Moment hierarchy for the mixed-field Ising antiferromagnet on a 1/4-depleted simple cubic lattice, J = (1, 0.5), g = 0.8, h = 1.2

Spins 1/2 with Pauli matrices X, Y, Z sit on an infinite simple cubic lattice with 1/4 of its sites removed. Its 3D cell has six sites (A1, A2, B1 to B4), and B1(0,0,1) is B1 shifted by (0,0,1) cells. Each cell's twelve bonds form two symmetry classes:
class 1, J₁ = 1: A1–B1, A1–B1(0,0,1), A1–B2, A1–B2(0,1,0), A2–B3, A2–B3(0,0,−1), A2–B4, A2–B4(0,−1,0) (making sheets)
class 2, J₂ = 0.5: A1–B3, A1–B4(−1,0,0), A2–B1, A2–B2(1,0,0) (making three-site paths)
H = Σ J ZᵢZⱼ − h Σ Xᵢ − g Σ Zᵢ counts each bond once, with g = 0.8 and h = 1.2. Bound the ground-state energy per site, e.

Bounds and proved ranges are rounded outwards (lower ends down, upper ends up). Gaps and percentages come from the printed numbers.

Let z₁, z₂ be the means of ⟨ZZ⟩ over each class, x(A), x(B) those of ⟨X⟩ over each letter's sites and m(A), m(B) those of ⟨Z⟩ over each letter's sites. Then e = (4/3)z₁ + (1/3)z₂ − 0.4 x(A) − 0.8 x(B) − (4/15)m(A) − (8/15)m(B). Squares give a first bound. Products are symmetrized, so that anticommuting strings cancel, and a string outside H is bounded by ±1.
Call A1 site 0 and B1, B2, B1(0,0,1), B2(0,1,0), B3, B4(−1,0,0) sites 1 to 6, with T₁ = Z₀Z₁+Z₀Z₂+Z₀Z₃+Z₀Z₄, T₂ = Z₀Z₅+Z₀Z₆, T₃ = X₀ and T₄ = Z₀. For V = −1.98 − 0.26 T₁ − 0.24 T₂ + T₃ − 0.26 T₄,
  0 ≤ V² = 3.9204 + 1.0296 T₁ + 0.9504 T₂ − 3.96 T₃ + 1.0296 T₄ + 0.0676 T₁² + 0.1248 T₁T₂ − 0.52 T₁T₃ + 0.1352 T₁T₄ + 0.0576 T₂² − 0.48 T₂T₃ + 0.1248 T₂T₄ + T₃² − 0.52 T₃T₄ + 0.0676 T₄².
On average T₁ = 4z₁, T₂ = 2z₂, T₃ = x(A), T₄ = m(A), T₁² ≤ 16, T₁T₂ ≤ 8, T₁T₃ = 0, T₁T₄ = 4m(B), T₂² ≤ 4, T₂T₃ = 0, T₂T₄ = 2m(B), T₃² = 1, T₃T₄ = 0 and T₄² = 1, so 4.1184 z₁ + 1.9008 z₂ − 3.96 x(A) + 1.0296 m(A) + 0.7904 m(B) ≥ −7.2984.
Call B1 site 0 and A1, A1(0,0,−1), A2 sites 1 to 3, with T₁ = Z₀Z₁+Z₀Z₂, T₂ = Z₀Z₃, T₃ = X₀ and T₄ = Z₀. For V = −2.21 − 0.58 T₁ − 0.18 T₂ + T₃ + 0.77 T₄,
  0 ≤ V² = 4.8841 + 2.5636 T₁ + 0.7956 T₂ − 4.42 T₃ − 3.4034 T₄ + 0.3364 T₁² + 0.2088 T₁T₂ − 1.16 T₁T₃ − 0.8932 T₁T₄ + 0.0324 T₂² − 0.36 T₂T₃ − 0.2772 T₂T₄ + T₃² + 1.54 T₃T₄ + 0.5929 T₄².
On average T₁ = 2z₁, T₂ = z₂, T₃ = x(B), T₄ = m(B), T₁² ≤ 4, T₁T₂ ≤ 2, T₁T₃ = 0, T₁T₄ = 2m(A), T₂² = 1, T₂T₃ = 0, T₂T₄ = m(A), T₃² = 1, T₃T₄ = 0 and T₄² = 1, so 5.1272 z₁ + 0.7956 z₂ − 4.42 x(B) − 2.0636 m(A) − 3.4034 m(B) ≥ −8.2726.
Multiplying by 0.1002 and 0.1796 and adding gives e ≥ −2.21706 + R, with the remainder R = −0.00018 z₁ − 0.00002 z₂ − 0.00321 x(A) − 0.00617 x(B) + 0.00079 m(A) − 0.00129 m(B) (rounded away from zero). Since z₁ ≤ 1, z₂ ≤ 1, x(A) ≤ 1, x(B) ≤ 1, m(A) ≥ −1 and m(B) ≤ 1, R ≥ −0.01166. So e ≥ −2.2288.

Any state bounds e from above. These repeat a unit along the given cell vectors, perhaps with commuting or disjoint gates on top, so that interval arithmetic can evaluate them on the infinite lattice.
optimized unit | repeated by | e ≤
twelve unentangled spins | (1,0,0) (1,−1,2) (0,1,0) | −2.1345
twelve spins with 24 commuting gates exp(−iθSᶻSᶻ), one a bond, in local axes | (1,0,0) (1,−1,2) (0,1,0) | −2.1360
two 12-site clusters | (1,0,0) (1,−1,2) (1,−2,0) | −2.1355
one 12-site cluster joined by three 4-site gates | (1,0,0) (1,−1,2) (0,1,0) | −2.1360

The matrix ⟨P†Q⟩ over any list of operators is positive semidefinite in every state. A ground state averaged over symmetries keeps its energy, so entries can be equated under translations and 16 point operations, and many vanish or coincide by spin symmetries and time reversal. Optimizing over the remaining entries, or moments, is a semidefinite program, whose dual certificate is verified in interval arithmetic. Lists are centred on A1 and B1, with 1 included, and reach is the sum of an operator's sites' distances from the centre, in bonds. For example, with A1, B1, B3, B2 as sites 0 to 3, the matrix's real part includes
P \ Q | Z₀ | Z₁ | Z₂ | Z₃ | iY₀
Z₀ | 1 | z₁ | z₂ | z₁ | x(A)
Z₁ | z₁ | 1 | ⟨Z₁Z₂⟩ | ⟨Z₁Z₃⟩ | 0
Z₂ | z₂ | ⟨Z₁Z₂⟩ | 1 | ⟨Z₂Z₃⟩ | 0
Z₃ | z₁ | ⟨Z₁Z₃⟩ | ⟨Z₂Z₃⟩ | 1 | 0
iY₀ | x(A) | 0 | 0 | 0 | 1

rung | operators added (how many at each centre) | moments | e ≥ | relative gap to −2.1360 | seconds
1 | X, Y, Z to reach 1 (21+12); H's own bond strings to reach 1 (6+3) | 60 | −2.1374 | 0.066% | <0.1
2 | X, Y, Z to reach 3 (141+99); H's own bond strings to reach 3 (18+18) | 601 | −2.1369 | 0.042% | 0.4
3 | other Pauli strings on bonds to reach 1 (48+24) | 1328 | −2.1362 | 0.0094% | 1
4 | H's own bond strings to reach 7 (114+114); other Pauli strings on bonds to reach 3 (144+144) | 4305 | −2.1361 | 0.0047% | 27

Starting from rung 3's −2.1362, each group of operators is either dropped or extended by one shell, and the extensions' gains were used to choose rung 4:
operators | e ≥ if dropped | next reach (how many) | moments | e ≥ if extended
X, Y, Z | −2.1371 | 4 (225+261) | 2346 | −2.1362
H's own bond strings | −2.1362 | 5 (54+42) | 1723 | −2.1362
other Pauli strings on bonds | −2.1369 | 3 (144+144) | 3026 | −2.1361

Rung 4 raises the −2.2288 worked out above to −2.1361, with a separate certificate that isn't printed. So −2.1361 ≤ e ≤ −2.1360. Diagonalizing 12 sites with periods (1,0,0) (1,−1,1) (0,1,1) gives an uncertified −2.1361. Minimizing and maximizing a mean under rung 3 and e ≤ −2.1360 bounds it too.
symmetry-averaged mean | rung 4, uncertified | best trial state | proved range
z₁ | −0.892 | −0.892 | −0.897 to −0.886
z₂ | −0.890 | −0.890 | −0.896 to −0.884
x(A) | 0.303 | 0.303 | not run
x(B) | 0.356 | 0.356 | not run
m(A) | −0.952 | −0.952 | not run
m(B) | 0.934 | 0.934 | 0.930 to 0.938
ZZ on A1–A2 (2 steps) | 0.907 | not run | 0.898 to 0.915
ZZ on A1–A1(0,1,0) (2 steps) | 0.907 | not run | 0.899 to 0.915
ZZ on A1–B4 (3 steps) | −0.889 | not run | −0.895 to −0.883
ZZ on A1–B1(−1,0,0) (3 steps) | −0.889 | not run | not run
ZZ on A1–A1(1,0,0) (4 steps) | 0.907 | not run | not run

At other values of h, rung 3 and a state with commuting gates, its repeating unit and angles chosen afresh for each row, give these bounds, beside some of the rung's uncertified means:
h | e ≥ | e ≤ | relative gap | x(A) | x(B) | ZZ on A1–A2
0.45 | −1.9619 | −1.9618 | 0.0051% | 0.11 | 0.14 | 0.99
0.7 | −2.0023 | −2.0022 | 0.0050% | 0.17 | 0.21 | 0.97
0.95 | −2.0604 | −2.0603 | 0.0049% | 0.23 | 0.28 | 0.94
1.45 | −2.2297 | −2.2294 | 0.013% | 0.38 | 0.43 | 0.86
1.7 | −2.3414 | −2.3407 | 0.030% | 0.45 | 0.50 | 0.79
2.2 | −2.6203 | −2.6177 | 0.099% | 0.62 | 0.64 | 0.60